Choosing N-representability conditions beyond P, Q and G: the valence electrons of the singlet [C]=S with its C–S bond stretched to 1.95 Å

The singlet CS (SMILES [C]=S), with its C–S bond stretched from 1.52 to 1.95 Å. It lies along z. We keep 10 electrons in 8 localized RHF/cc-pVTZ orbitals, and freeze the other 12. Filled in the mean field: 1 = s(S), 2 = s(C), 3 = σ(C–S), 4 = πx(C–S), 5 = πy(C–S). Empty: 6 = σ*(C–S), 7 = πx*(C–S), 8 = πy*(C–S).

H = Σ h_pq E_pq + ½ Σ (pq|rs)(E_pq E_rs − δ_qr E_ps), where E_pq = a_p†a_q + b_p†b_q, and a and b annihilate up and down electrons. Our bounds are for this finite model, defined by these rounded integrals, with h_pq = h_qp, (pq|rs) = (qp|rs) = (rs|pq) and all others zero. Repulsion integrals under 15 were replaced by their mean field. All energies are in millihartree.
h11 = −3955, h22 = −3603, h33 = −4238, h44 = −3565, h55 = −3565, h66 = −3595, h77 = −3490, h88 = −3490, h12 = −5, h13 = −257, h16 = 253, h23 = −196, h26 = −220, h36 = 34, h47 = −6, h58 = −6
(11|11) = 552, (11|22) = 200, (11|33) = 352, (11|44) = 415, (11|55) = 415, (11|66) = 381, (11|77) = 274, (11|88) = 274, (22|22) = 640, (22|33) = 401, (22|44) = 272, (22|55) = 272, (22|66) = 397, (22|77) = 514, (22|88) = 514, (33|33) = 590, (33|44) = 391, (33|55) = 391, (33|66) = 502, (33|77) = 436, (33|88) = 436, (44|44) = 403, (44|55) = 366, (44|66) = 376, (44|77) = 330, (44|88) = 311, (55|55) = 403, (55|66) = 376, (55|77) = 311, (55|88) = 330, (66|66) = 475, (66|77) = 417, (66|88) = 417, (77|77) = 511, (77|88) = 463, (88|88) = 511
(13|13) = 23, (14|14) = 73, (15|15) = 73, (16|16) = 52, (17|17) = 22, (18|18) = 22, (23|23) = 23, (26|26) = 39, (27|27) = 90, (28|28) = 90, (34|34) = 31, (35|35) = 31, (36|36) = 134, (37|37) = 20, (38|38) = 20, (45|45) = 19, (46|46) = 19, (47|47) = 82, (56|56) = 19, (58|58) = 82, (67|67) = 24, (68|68) = 24, (78|78) = 24
(11|16) = 33, (11|26) = 35, (11|36) = −99, (11|47) = −98, (11|58) = −98, (22|16) = −43, (22|23) = −15, (22|26) = −51, (22|36) = 137, (22|47) = 123, (22|58) = 123, (33|13) = 39, (33|16) = −67, (33|23) = 42, (33|26) = 48, (33|36) = 48, (33|47) = 34, (33|58) = 34, (44|13) = 20, (44|16) = −24, (44|26) = 30, (44|36) = −41, (44|47) = −46, (44|58) = −35, (55|13) = 20, (55|16) = −24, (55|26) = 30, (55|36) = −41, (55|47) = −35, (55|58) = −46, (66|13) = 19, (66|16) = −39, (66|23) = 23, (66|26) = 32, (66|36) = 34, (66|47) = 18, (66|58) = 18, (77|16) = −40, (77|23) = 20, (77|36) = 101, (77|47) = 92, (77|58) = 78, (88|16) = −40, (88|23) = 20, (88|36) = 101, (88|47) = 78, (88|58) = 92
(13|16) = −32, (14|17) = −40, (14|34) = 20, (14|46) = −15, (15|18) = −40, (15|35) = 20, (15|56) = −15, (16|47) = −15, (16|58) = −15, (23|26) = 27, (23|36) = 18, (24|27) = 35, (25|28) = 35, (27|34) = 20, (27|37) = 20, (27|67) = 19, (28|35) = 20, (28|38) = 20, (28|68) = 19, (34|67) = 20, (35|68) = 20, (36|47) = 81, (36|58) = 81, (37|67) = 17, (38|68) = 17, (47|58) = 67

How cheaply can we bound the energy E of the lowest singlet to within 1.5? The variational 2-RDM (two-electron reduced density matrix) lower bound, or bootstrap, is a semidefinite program. Its unknowns are the one- and two-body moments (expectation values), and it minimizes ⟨H⟩ under conditions that the true state meets. The moments that it finds, the minimizer, need not be those of any state. They can be taken real, and averaged over spin rotations and the changes of orbitals' signs that leave H unchanged. We start with the sum rules ⟨N⟩ = 10, ⟨E_pq N⟩ = 10⟨E_pq⟩ and ⟨S²⟩ = 0, and with ⟨O†O⟩ ≥ 0 for every O that removes two electrons (the P condition), adds two (Q) or moves one (G). At each step we try further conditions, going on to larger ones, up to a limit, if none gains much. We shortlist them by their results, and from that list keep the cheapest that meets the target, or else the cheapest that gains at least half as much as the best.

For orbital 1, say, α1 = a1†a1, β1 = b1†b1, α1′ = 1 − α1, n1 = E11, m1 = 2 − n1, S1 is its spin, and z1 and d1 project on zero and double occupation. A configuration lists the number of electrons in each orbital. The upper bound comes from a trial state, here the lowest singlet eigenvector, at −22046.32. Its main configurations, with their weights rounded down, are 22222000 79.4%, 22211011 3.2%, 22212010 2.1%, 22221001 2.1%, 22112110 1.8%, 22121101 1.8%. Numbers are computed in floating point unless they are called proved. Proved bounds are rounded outwards. Unproved energies and gains can be off by 1 in their last digit, as we round them so that they add up. Working uses the printed numbers, an expectation value given without working uses the unrounded moments, and a 0 may be a small number rounded.

Step 1. P, Q and G give −22066.70, which leaves a gap of 20.38. We show a few of the moments, rounded, in units of 10⁻³. We mostly pick ones that differ a lot from the trial state's, or that a test below depends on.
moment | meaning | trial state | minimizer
n7 | electrons in πx*(C–S) | 147 | 205
n8 | electrons in πy*(C–S) | 147 | 205
z2 | s(C) empty | 24 | 37
m4n7 | holes in πx(C–S) times electrons in πx*(C–S) | 162 | 253
m5n8 | holes in πy(C–S) times electrons in πy*(C–S) | 162 | 253
S2·S5 | spin correlation of s(C) and πy(C–S) | 0 | −9
E62 | an electron from s(C) to σ*(C–S) | 106 | 110
Against the trial state, the minimizer changes the terms of H that move no electrons by +37.4. Among the others, it saves most on moving an electron from s(C) to σ*(C–S) (−8.5), then a pair from σ(C–S) to σ*(C–S) (−7.3), then a pair from πx(C–S) to πx*(C–S) (−5.5).
With K = n6 + n7 + n8 electrons excited, ⟨K(K − 1)⟩/⟨K⟩ would be 1 for double excitations alone. It is 1.12 in the trial state and 1.77 in the minimizer, whose excitations come in larger bunches.

Erdahl's T1 condition is ⟨O†O + OO†⟩ ≥ 0 for any sum O of products of three annihilators. The three-body terms cancel. T2 is like T1, but for products of a creator followed by two annihilators. The negative eigenvalues of the whole T1 matrix, over spin orbitals, add up to −549 in those units, with most weight on products of the orbitals 278 (9%), 236 (8%), 477 (5%) and 588 (5%). Those of T2 add up to −3230, led by 4†28 (2%), 5†27 (2%), 2†27 (2%) and 2†28 (2%).

To find the numbered tests, we scan thousands of simple inequalities at the minimizer, and pick a few that it breaks, favouring short ones with a large estimated gain.

(1) This tests the amplitude for moving an electron from s(C) to σ*(C–S) with the T2 operators u = b2†a2a5, v = b2†a5a6 and w = b3†a2a5, writing (u,v) for ⟨u†v + vu†⟩.
(u,u) = ⟨α2β2′α5 + α2′β2α5′⟩ = ⟨β2′ − α2′β2′ + α2′α5′ − β2′α5′⟩ = 47 − 37 + 17 − 23 = 4
(v,v) = ⟨β2′α5α6 + β2α5′α6′⟩ = ⟨α5′ − β2′α5′ + β2′α6 − α5′α6⟩ = 82 − 23 + 19 − 14 = 64
(w,w) = ⟨α2β3′α5 + α2′β3α5′⟩ = ⟨β3′ − α2′β3′ + α2′α5′ − β3′α5′⟩ = 47 − 8 + 17 − 10 = 46
(u,v) = ⟨−a6†a2β2′ + a6†a2α5′⟩ = −(−7) + 16 = 23
(u,w) = ⟨−b3†b2 + b3†b2α2′ + b3†b2α5′⟩ = −16 + 0 + 1 = −15
(v,w) = ⟨a6†b3†b2a2⟩ = −7
For O = 4u − v + w, (O,O) = 16(4) + 64 + 46 − 8(23) + 8(−15) − 2(−7) = −116, which is impossible. The trial state gives 33. Mixing in 116/149 ≈ 78% of the trial state would repair it, so alone it can close at most that much of the gap.

(2) X = α7 + α8 − α4′ − α5′ takes integer values, so X(X − 1) ≥ 0.
⟨½X(X − 1)⟩ = ⟨α4′ + α5′ + α4′α5′ − α4′α7 − α4′α8 − α5′α7 − α5′α8 + α7α8⟩ = 82 + 82 + 20 − 82 − 30 − 30 − 82 + 32 = −8, which is impossible. The trial state gives 1.

Three sets in braces give the orbitals for each of O's three factors. Doublet or quartet limits O to that spin. We can ask that a few orbitals have a positive reduced density matrix, with only the electron numbers and spins that the other orbitals can complete. Its higher moments are new unknowns, shared with any other condition on those orbitals.
A condition's cost is its number of Lagrange multipliers: one for an equation or inequality, and r(r + 1)/2 for each spin block with r rows, which makes 6304 for P, Q and G. Its least eigenvalue is that of its matrix at the current minimizer, in the moments' units, with a row for each distinct product of operators. Its gain is the rise in the bound when we add it and solve again. A density matrix has a row for each allowed state. Higher moments are chosen to make the least eigenvalue as large as possible, even where kept conditions share them.
To search for good orbitals for a type of condition, we estimate the gains of many choices, solve with up to three of the most promising, and list the best. Other candidates may just take the orbitals of a numbered test. In all we solve with 12 conditions, and list 9.
condition | cost | least eigenvalue | gain
(1) alone | 1 | – | 0.47
(2) alone | 1 | – | 0.51
T2 on {2,3}†{5}{2,6} | 46 | −6.7 | 0.49
density matrix of {2,3,6} | 105 | −0.56 | 1.17
density matrices of {2,3,6}, {2,3,7}, {2,6,7} and {2,6,8} | 420 | −0.97 | 2.24
T2 on {2,3,6}†{2,6}{4,5,7} | 837 | −16 | 2.27
density matrix of {4,5,7,8} | 902 | −0.53 | 2.72
doublet T1 on {2,7,8}{4,5,8}{2,5,6,7,8} | 1275 | −20 | 3.20
quartet T2 on {2,3,4,6,8}†{2,5,7,8}{4,5,7,8} | 1275 | −12 | 2.59
We keep the density matrices of {2,3,6}, {2,3,7}, {2,6,7} and {2,6,8}, and the gap falls to 18.14.

Step 2.
moment | meaning | trial state | minimizer
n8 | electrons in πy*(C–S) | 147 | 197
m2m4 | holes in s(C) times holes in πx(C–S) | 9 | 72
m2n6 | holes in s(C) times electrons in σ*(C–S) | 19 | 65
m2n8 | holes in s(C) times electrons in πy*(C–S) | 54 | 130
E85² | a pair from πy(C–S) to πy*(C–S) | −235 | −311
⟨K(K − 1)⟩/⟨K⟩ is 1.67, against 1.12 in the trial state.

The negative eigenvalues of T1 add up to −402, led by 278 (10%), 477 (7%), 588 (7%) and 288 (5%). Those of T2 add up to −2546, led by 4†28 (3%), 5†27 (3%), 5†28 (2%) and 2†45 (2%).

(3) This tests the amplitude for moving two electrons from πx(C–S) and πx*(C–S) to πy(C–S) and πy*(C–S) with the T2 operators u = b4†a2a8, v = b5†a2a7 and w = b2†a5a7.
(u,u) = ⟨α2β4′α8 + α2′β4α8′⟩ = ⟨α2′ − α2′β4′ − α2′α8 + β4′α8⟩ = 43 − 19 − 32 + 17 = 9
(v,v) = ⟨α2β5′α7 + α2′β5α7′⟩ = ⟨α2′ − α2′β5′ − α2′α7 + β5′α7⟩ = 43 − 19 − 31 + 16 = 9
(w,w) = ⟨β2′α5α7 + β2α5′α7′⟩ = ⟨α5′ − β2′α5′ + β2′α7 − α5′α7⟩ = 80 − 19 + 32 − 26 = 67
(u,v) = ⟨−a8†b5†b4a7⟩ = −14
(u,w) = 0
(v,w) = ⟨−a5†b5†b2a2⟩ = −15
For O = 4u + 4v + w, (O,O) = 16(9) + 16(9) + 67 + 32(−14) + 8(0) + 8(−15) = −213, which is impossible. The trial state gives 654.

(4) This tests the amplitude for moving an electron from s(S) to σ(C–S) with the T1 operators u = a2a3a6 and v = a1a2a6.
(u,u) = ⟨α2α3α6 + α2′α3′α6′⟩ = ⟨α6 + α2′α3′ − α2′α6 − α3′α6⟩ = 57 + 6 − 20 − 43 = 0
(v,v) = ⟨α1α2α6 + α1′α2′α6′⟩ = ⟨α6 + α1′α2′ − α1′α6 − α2′α6⟩ = 57 + 1 − 4 − 20 = 34
(u,v) = ⟨a3†a1α2′ − a3†a1α6⟩ = 1 − 11 = −10
For O = 4u + v, (O,O) = 16(0) + 34 + 8(−10) = −46, which is impossible. The trial state gives 26.6.

T2′ extends T2 by letting each of its two squares add its own single annihilators, on any of the same orbitals, to O. Braces limit O to some orbitals.
We solve with 17 conditions, and list 12.
condition | cost | least eigenvalue | gain
T1 on {2}{6}{1,3} | 13 | −2.9 | 0.29
T1 on {1,2,3,6} | 220 | −2.9 | 0.29
density matrices of {1,3,6}, {2,3,8} and {2,4,7} | 315 | −0.60 | 0.72
T2 on {2,4,5}†{2,5}{7,8} | 378 | −6.7 | 0.16
density matrix of {1,2,3,6} | 902 | −0.08 | 1.08
T2 on {4,5,7,8}†{4,5}{4,7,8} | 1200 | −14 | 0.91
T1 on {2,7,8}{2,4,7,8}{2,5,6,7} | 1217 | −13 | 2.02
doublet T1 on {2,7,8}{4,5,8}{2,5,6,7,8} | 1275 | −14 | 2.23
quartet T2 on {2,4,5,6,8}†{2,5,7,8}{4,5,7,8} | 1275 | −16 | 2.17
quartet T2 on {2,4,5,6,8}†{2,5,7,8}{3,4,5,7,8} | 2485 | −17 | 2.77
T1 on {2,4,5,6,7,8} | 2695 | −21 | 3.09
T2′ on {4,5,7,8} | 2928 | −29 | 1.05
We keep T1 on {2,7,8}{2,4,7,8}{2,5,6,7}, and the gap falls to 16.12.

Step 3.
moment | meaning | trial state | minimizer
n7 | electrons in πx*(C–S) | 147 | 190
n8 | electrons in πy*(C–S) | 147 | 195
m2n6 | holes in s(C) times electrons in σ*(C–S) | 19 | 62
n7n8 | electrons in πx*(C–S) times electrons in πy*(C–S) | 57 | 125
E62 | an electron from s(C) to σ*(C–S) | 106 | 115
⟨K(K − 1)⟩/⟨K⟩ is 1.63, against 1.12 in the trial state.

The negative eigenvalues of T1 add up to −240, led by 277 (7%), 288 (7%), 236 (6%) and 278 (5%). Those of T2 add up to −1842, led by 5†27 (3%), 4†28 (3%), 4†27 (2%) and 2†28 (2%).

(5) This tests the amplitude for moving an electron from s(S) to σ(C–S) with the T1 operators u = a2a3a6, v = a1a2a6 and w = a4a6a7.
(u,u) = ⟨α2α3α6 + α2′α3′α6′⟩ = ⟨α6 + α2′α3′ − α2′α6 − α3′α6⟩ = 57 + 6 − 19 − 44 = 0
(v,v) = ⟨α1α2α6 + α1′α2′α6′⟩ = ⟨α6 + α1′α2′ − α1′α6 − α2′α6⟩ = 57 + 1 − 4 − 19 = 35
(w,w) = ⟨α4α6α7 + α4′α6′α7′⟩ = ⟨α4′ − α4′α6 − α4′α7 + α6α7⟩ = 79 − 13 − 78 + 18 = 6
(u,v) = ⟨a3†a1α2′ − a3†a1α6⟩ = 1 − 11 = −10
(u,w) = ⟨−a4†a7†a3a2⟩ = −2
(v,w) = ⟨−a4†a7†a2a1⟩ = 0
For O = 5u + v + w, (O,O) = 25(0) + 35 + 6 + 10(−10) + 10(−2) + 2(0) = −79, which is impossible. The trial state gives 43. So alone it can close at most 79/122 ≈ 65% of the gap.

(6) This tests the amplitude for moving two electrons from πy(C–S) and πx*(C–S) to πx(C–S) and πy*(C–S) with the T2 operators u = b7†a5a7, v = b7†a4a8, w = b8†a4a7 and x = b4†a7a8.
(u,u) = ⟨α5α7β7′ + α5′α7′β7⟩ = ⟨α7 − α5′α7 + α5′β7 − α7β7⟩ = 95 − 26 + 18 − 52 = 35
(v,v) = ⟨α4β7′α8 + α4′β7α8′⟩ = ⟨α8 + α4′β7 − α4′α8 − β7α8⟩ = 97 + 38 − 30 − 28 = 77
(w,w) = ⟨α4α7β8′ + α4′α7′β8⟩ = ⟨α7 − α4′α7 + α4′β8 − α7β8⟩ = 95 − 78 + 21 − 28 = 10
(x,x) = ⟨β4′α7α8 + β4α7′α8′⟩ = ⟨1 − β4′ − α7 − α8 + β4′α7 + β4′α8 + α7α8⟩ = 1000 − 79 − 95 − 97 + 38 + 21 + 34 = 822
(u,v) = ⟨a4†a8†a7a5⟩ = −51
(u,w) = ⟨−a5†b8†b7a4⟩ = −8
(u,x) = ⟨a8†b7†b4a5⟩ = −71
(v,w) = ⟨−a8†b8†b7a7⟩ = 1
(v,x) = ⟨−a7†b7†b4a4⟩ = 152
(w,x) = ⟨a8†b8†b4a4⟩ = 54
For O = 10u + 8v + 8w − x, (O,O) = 100(35) + 64(77) + 64(10) + 822 + 160(−51) + 160(−8) − 20(−71) + 128(1) − 16(152) − 16(54) = −1298, which is impossible. The trial state gives 683.

We solve with 20 conditions, and list 12. From a long list like this one we also drop some at random, but never the best of all.
condition | cost | least eigenvalue | gain
(5) alone | 1 | – | 0.13
(6) with any coefficients | 10 | −6.1 | 0.22
T1 on {6}{2,4}{1,3,7} | 99 | −2.9 | 0.14
density matrix of {4,5,7,8} | 902 | −0.40 | 1.68
T2 on {4,5,7,8} | 2380 | −11 | 0.75
doublet T1 on {4,5,6,7,8}{2,3,5,6,7,8}{2,3,5,6,7,8} | 5460 | −10 | 2.09
T1 on {2,3,4,5,6,7,8} | 6958 | −19 | 2.61
T2 on {2,4,5,7,8}†{2,4,7,8}{2,5,7,8} | 7945 | −11 | 1.35
T2′ on {2,3,5,6,8} | 10455 | −12 | 2.17
all of T1 | 15792 | −20 | 3.67
T2 on {2,4,5,7,8}†{2,4,6,7,8}{2,4,5,6,7,8} | 18250 | −14 | 2.25
T2′ on {2,4,5,7,8}†{2,4,5,7,8}{2,4,6,7,8} | 19503 | −14 | 2.78
We keep doublet T1 on {4,5,6,7,8}{2,3,5,6,7,8}{2,3,5,6,7,8}, and the gap falls to 14.03.

Step 4.
moment | meaning | trial state | minimizer
n7 | electrons in πx*(C–S) | 147 | 191
n8 | electrons in πy*(C–S) | 147 | 190
n7n8 | electrons in πx*(C–S) times electrons in πy*(C–S) | 57 | 116
E62 | an electron from s(C) to σ*(C–S) | 106 | 114
E63 | an electron from σ(C–S) to σ*(C–S) | −173 | −186
Against the trial state, the minimizer changes the terms of H that move no electrons by +37.2. Among the others, it saves most on moving an electron from σ(C–S) to σ*(C–S) (−6.5), then an electron from s(C) to σ*(C–S) (−5.8), then an electron from πy(C–S) to πy*(C–S) (−5.7).
⟨K(K − 1)⟩/⟨K⟩ is 1.51, against 1.12 in the trial state.

The negative eigenvalues of T1 add up to −73, led by 277 (12%), 236 (12%), 288 (10%) and 368 (5%). Those of T2 add up to −975, led by 4†47 (2%), 2†28 (2%), 2†27 (2%) and 5†58 (2%).

We solve with 5 conditions, and list 4.
condition | cost | least eigenvalue | gain
density matrix of {4,5,7,8} | 902 | −0.25 | 0.96
all of T1 | 15792 | −9.3 | 1.58
T2 on {1,2,3,4,6,7}†{2,3,6,7}{1,2,4,6,7} | 20961 | −8.3 | 2.19
T2 on {2,3,4,5,6,7,8}†{2,3,4,5,6}{2,3,6,7,8} | 50239 | −12 | 5.45
We keep T2 on {2,3,4,5,6,7,8}†{2,3,4,5,6}{2,3,6,7,8}, and the gap falls to 8.58.

Step 5. The unit is now 10⁻⁴.
moment | meaning | trial state | minimizer
n7 | electrons in πx*(C–S) | 1475 | 1684
n8 | electrons in πy*(C–S) | 1475 | 1682
z1 | s(S) empty | 13 | 34
E31 | an electron from s(S) to σ(C–S) | 178 | 260
E63 | an electron from σ(C–S) to σ*(C–S) | −1733 | −1819

The negative eigenvalues of T1 add up to −216, led by 288 (12%), 277 (12%), 588 (10%) and 477 (10%). Those of T2 add up to −2708, led by 4†47 (3%), 5†58 (3%), 7†47 (2%) and 8†58 (2%).

(7) This tests the amplitude for moving an electron from s(S) to σ(C–S) with the T2 operators u = b1†a1a3, v = b1†a3a6, w = b3†a1a3 and x = b3†a3a6.
(u,u) = ⟨α1β1′α3 + α1′β1α3′⟩ = ⟨β1′ − α1′β1′ + α1′α3′ − β1′α3′⟩ = 28
(v,v) = ⟨β1′α3α6 + β1α3′α6′⟩ = ⟨α3′ − β1′α3′ + β1′α6 − α3′α6⟩ = 43
(w,w) = ⟨α1α3β3′ + α1′α3′β3⟩ = ⟨β3′ + α1′α3′ − α1′β3′ − α3′β3′⟩ = 294
(x,x) = ⟨α3β3′α6 + α3′β3α6′⟩ = ⟨α3′ − α3′β3′ − α3′α6 + β3′α6⟩ = 33
(u,v) = ⟨−a6†a1β1′ + a6†a1α3′⟩ = −10
(u,w) = ⟨−b3†b1 + b3†b1α1′ + b3†b1α3′⟩ = −91
(u,x) = ⟨a6†b1†b3a1⟩ = 5
(v,w) = ⟨a6†b3†b1a1⟩ = −12
(v,x) = ⟨b3†b1α3′ − b3†b1α6⟩ = −6
(w,x) = ⟨a6†a1α3′ − a6†a1β3′⟩ = −26
For O = 6u + 2v + 2w + x, (O,O) = 36(28) + 4(43) + 4(294) + 33 + 24(−10) + 24(−91) + 12(5) + 8(−12) + 4(−6) + 4(−26) = −199, which is impossible. The trial state gives 77.

A triangle inequality says that the probabilities of an occupation pattern on three spin orbitals and of its opposite have a nonnegative sum.
condition | cost | least eigenvalue | gain
(7) with any coefficients | 10 | −4.6 | 0.10
all triangle inequalities | 1120 | 11 | 0.00
density matrices of {1,3,4,6} and {1,3,6,7} | 1804 | −0.20 | 0.35
doublet T1 | 14196 | −32 | 0.41
T2 on {1,2,3,4,6,7}†{2,3,6,7}{1,2,4,6,7} | 20961 | −14 | 0.43
T2 on {1,3,4,5,7,8}†{1,3,4,5,6,7,8}{1,3,4,5,6,7,8} | 51366 | −26 | 0.46
We keep the density matrices of {1,3,4,6} and {1,3,6,7}, and the gap falls to 8.23.

Step 6.
moment | meaning | trial state | minimizer
d8 | πy*(C–S) doubly occupied | 325 | 423
n7 | electrons in πx*(C–S) | 1475 | 1675
n8 | electrons in πy*(C–S) | 1475 | 1678
E63E74 | electrons from σ(C–S) to σ*(C–S) and from πx(C–S) to πx*(C–S) | −2682 | −2885
E63E85 | electrons from σ(C–S) to σ*(C–S) and from πy(C–S) to πy*(C–S) | −2682 | −2881

The negative eigenvalues of T1 add up to −191, led by 288 (14%), 277 (14%), 588 (9%) and 477 (8%). Those of T2 add up to −2501, led by 5†58 (3%), 4†47 (3%), 2†16 (2%) and 7†47 (2%).

condition | cost | least eigenvalue | gain
all triangle inequalities | 1120 | 14 | 0.00
doublet T1 | 14196 | −33 | 0.35
all of T1 | 15792 | −33 | 0.35
quartet T2 | 25200 | −23 | 0.55
T2 on {1,3,4,5,7,8}†{1,3,4,5,6,7,8}{1,3,4,5,6,7,8} | 51366 | −25 | 0.26
We keep doublet T1, and the gap falls to 7.88.

Step 7.
moment | meaning | trial state | minimizer
n6 | electrons in σ*(C–S) | 879 | 1007
n7 | electrons in πx*(C–S) | 1475 | 1669
n8 | electrons in πy*(C–S) | 1475 | 1674
E63 | an electron from σ(C–S) to σ*(C–S) | −1733 | −1818
E63E85 | electrons from σ(C–S) to σ*(C–S) and from πy(C–S) to πy*(C–S) | −2682 | −2867
Against the trial state, the minimizer changes the terms of H that move no electrons by +19.5. Among the others, it saves most on moving an electron from σ(C–S) to σ*(C–S) (−3.0), then two electrons from σ(C–S) and πy(C–S) to σ*(C–S) and πy*(C–S) (−3.0), then two electrons from σ(C–S) and πx(C–S) to σ*(C–S) and πx*(C–S) (−2.9).

The negative eigenvalues of T2 add up to −1781, led by 4†47 (4%), 5†58 (4%), 7†47 (3%) and 8†58 (3%).

We solve with 4 conditions, and list 3.
condition | cost | least eigenvalue | gain
density matrix of {1,2,3,6} | 902 | −0.47 | 0.35
quartet T2 | 25200 | −16 | 0.41
T2 on {1,2,3,5,6,8} | 27531 | −16 | 0.18
We keep the density matrix of {1,2,3,6}, and the gap falls to 7.53.

In one more step we solve with 4 conditions, but the one that we would keep narrows the gap by only 1%. We stop without it.

These seven additions cost 74238, and fall short of the target. Leaving out each addition in turn would lose 0.00, 0.00, 0.00, 4.16, 0.05, 0.26 and 0.35. For comparison, P, Q and G would leave 13.93 with all of T1 at a cost of 15792, or 1.92 with all of T2′ at a cost of 164856.

For the conditions that we kept, the Lagrange multipliers write H as a constant plus terms with nonnegative expectation values (a sum-of-squares certificate, too long to print). Rounding them and the trial state, checking in exact arithmetic and rounding the result outwards proves −22053.86 ≤ E ≤ −22046.32.
Evaluating the certificate in the trial state shows where the remaining gap is, rounded so as to add up: 1.16 in Q, 2.68 in G, 2.57 in T2 on {2,3,4,5,6,7,8}†{2,3,4,5,6}{2,3,6,7,8}, 0.13 in the density matrices of {1,3,4,6} and {1,3,6,7}, 0.76 in doublet T1 and 0.23 in the density matrix of {1,2,3,6}. The other conditions have under 0.01 each.